Quantum bond vibrations in a C₁₈H₁₄ skeleton with one five-membered ring, one six-membered ring and one seven-membered ring

In a Su–Schrieffer–Heeger model without Coulomb terms, 18 π electrons in all, each of spin ½, move on 18 carbon atoms, bonded along 1–2–3–4–5–6–7–8–9–10–11–12–13–3, 4–14–15–16–17–18–14, 5–11. The one-electron matrix h has −t on each of the 20 bonds, and each t is the coordinate of its own untruncated oscillator, with the potential (t − 1)²/κ and the quantum ω. In units of an unstrained bond's hopping, κ = 0.5 and ω = 0.05. Enclose the ground energy E, counted from the free oscillators' zero-point energy.

Bounds are rounded outwards (lower ones down, upper ones up), and both terms of a bond's energy are rounded so as to lower it. The tables' gaps come from the printed numbers.

At t = 1, det(x + h) = (x − 1)(x² + x − 1)(x¹⁵ − 18x¹³ − x¹² + 127x¹¹ + 14x¹⁰ − 449x⁹ − 73x⁸ + 838x⁷ + 179x⁶ − 790x⁵ − 208x⁴ + 319x³ + 94x² − 34x − 9). The occupied Hückel levels are −2.454, −2.059, −1.818, −1.466, −1.377, −1.000, −0.861, −0.618, −0.381, which before rounding give −24.066. A Lewis structure that doubles 1–2, 3–13, 4–14, 5–6, 7–8, 9–10, 11–12, 15–16, 17–18, at t = 1.5, gives E ≤ −9·2.5 = −22.5.

At any geometry the electrons' energy is at least −tr|X|, with X = h − μ, and tr|X| ≤ tr(A + XA⁻¹X)/2 for every matrix A > 0. That is quadratic in the t's, so H lies above a set of softened harmonic oscillators. For μ = 0 and a diagonal A, each atom adds −A/2. A bond gains −ct², with c the mean of 1/A on its two atoms, and its ground energy is −c/(1 − κc) + (ω/2)(√(1 − κc) − 1).
A = 2, as in McClelland's bound, gives E ≥ −18·1 − 20(0.6667 + 0.0034) = −31.402. Better, take A = 1.4 on the one atom with one bond, 1.9 on the twelve atoms with two bonds and 2.3 on the five atoms with three bonds:
one bond of type 1–2: c = 165/266, 1 − κc = 367/532, energy −0.8992 − 0.0043
eight bonds of type 2–2: c = 10/19, 1 − κc = 14/19, energy −0.7143 − 0.0036
seven bonds of type 2–3: c = 210/437, 1 − κc = 332/437, energy −0.6326 − 0.0033
four bonds of type 3–3: c = 10/23, 1 − κc = 18/23, energy −0.5556 − 0.0029
So E ≥ −(1·1.4 + 12·1.9 + 5·2.3)/2 − 1·0.9035 − 8·0.7179 − 7·0.6359 − 4·0.5585 = −31.182.

From above, relaxing the bonds to t = 1 + κp, with p the bond order, moves the levels to −3.13, −2.68, −2.38, −1.92, −1.80, −1.31, −1.19, −0.84, −0.52, at an elastic cost of 3.747. From the unrounded levels, that determinant gives E ≤ −27.802, and mixing in states with one phonon and one electron–hole pair gives E ≤ −27.828 (50 ms). The unrounded levels' HOMO–LUMO gap goes from 0.617 to 0.844. The tables give upper minus lower bound relative to the upper bound's gain over Hückel, here 3.762. The choice A = |X|, with μ at the Fermi level, makes the inequality exact at one geometry. At the relaxed one its diagonal is 1.34, 1.79, 1.98, 1.94, 1.99, 1.64, 1.73, 1.67, 1.73, 1.64, 2.01, 1.69, 1.72, 1.97, 1.65, 1.70, 1.70, 1.65. The first two rows are worked above, and each later bound is a separate certificate with a full matrix A.
A | E ≥ | gap
a number | −31.402 | 95%
by number of bonds | −31.182 | 89%
|X| with every t ≈ 1.30 | −28.006 | 4.7%
|X| at the relaxed geometry | −27.920 | 2.4%
optimized (90 ms) | −27.918 | 2.4%

At the relaxed geometry the comparison potential touches the true one and is convex, so for classical nuclei that geometry is the global minimum (to 10⁻⁶ in energy). The optimized A leaves frequencies of 0.64 to 0.88 times ω. Against the determinant it loses 0.116, 1.2% of that in the potential's minimum and 98.8% in zero-point energy, while the phonon admixture gains 0.026. Uncertified:
bonds | Hückel p | relaxed t | mean t in the lower bound
1–2 | 0.90 | 1.46 | 1.46
2–3 | 0.43 | 1.19 | 1.19
3–4 | 0.58 | 1.31 | 1.30
3–13 | 0.57 | 1.28 | 1.28
4–5 | 0.51 | 1.25 | 1.25
4–14 | 0.44 | 1.21 | 1.21
5–6 | 0.58 | 1.29 | 1.29
5–11 | 0.48 | 1.24 | 1.24
6–7 | 0.66 | 1.33 | 1.33
7–8 | 0.64 | 1.32 | 1.32
8–9 | 0.62 | 1.31 | 1.31
9–10, 15–16, 17–18 | 0.68 | 1.34 | 1.34
10–11 | 0.55 | 1.27 | 1.27
11–12 | 0.56 | 1.28 | 1.28
12–13 | 0.71 | 1.36 | 1.36
14–15, 14–18 | 0.57 | 1.29 | 1.29
16–17 | 0.62 | 1.30 | 1.30

one change | range of relaxed t | E ≥, relaxed A | E ≥, optimized A | E ≤ | gap
ω = 0.03 | as above | −27.873 | −27.872 | −27.817 | 1.5%
ω = 0.3 | as above | −28.504 | −28.462 | −27.938 | 14%
ω = 0.5 | as above | −28.972 | −28.869 | −28.011 | 22%
ω = 1 | as above | −30.141 | −29.815 | −28.153 | 41%
κ = 0.1 | 1.04 to 1.09 | −24.838 | −24.838 | −24.817 | 2.8%
κ = 0.2 | 1.08 to 1.18 | −25.609 | −25.609 | −25.569 | 2.7%
κ = 0.3 | 1.12 to 1.27 | −26.379 | −26.379 | −26.322 | 2.5%
κ = 1.2 | 1.39 to 2.13 | unstable | −33.316 | −33.111 | 2.3%
κ = 1.5 | 1.45 to 2.43 | unstable | −35.669 | −35.382 | 2.5%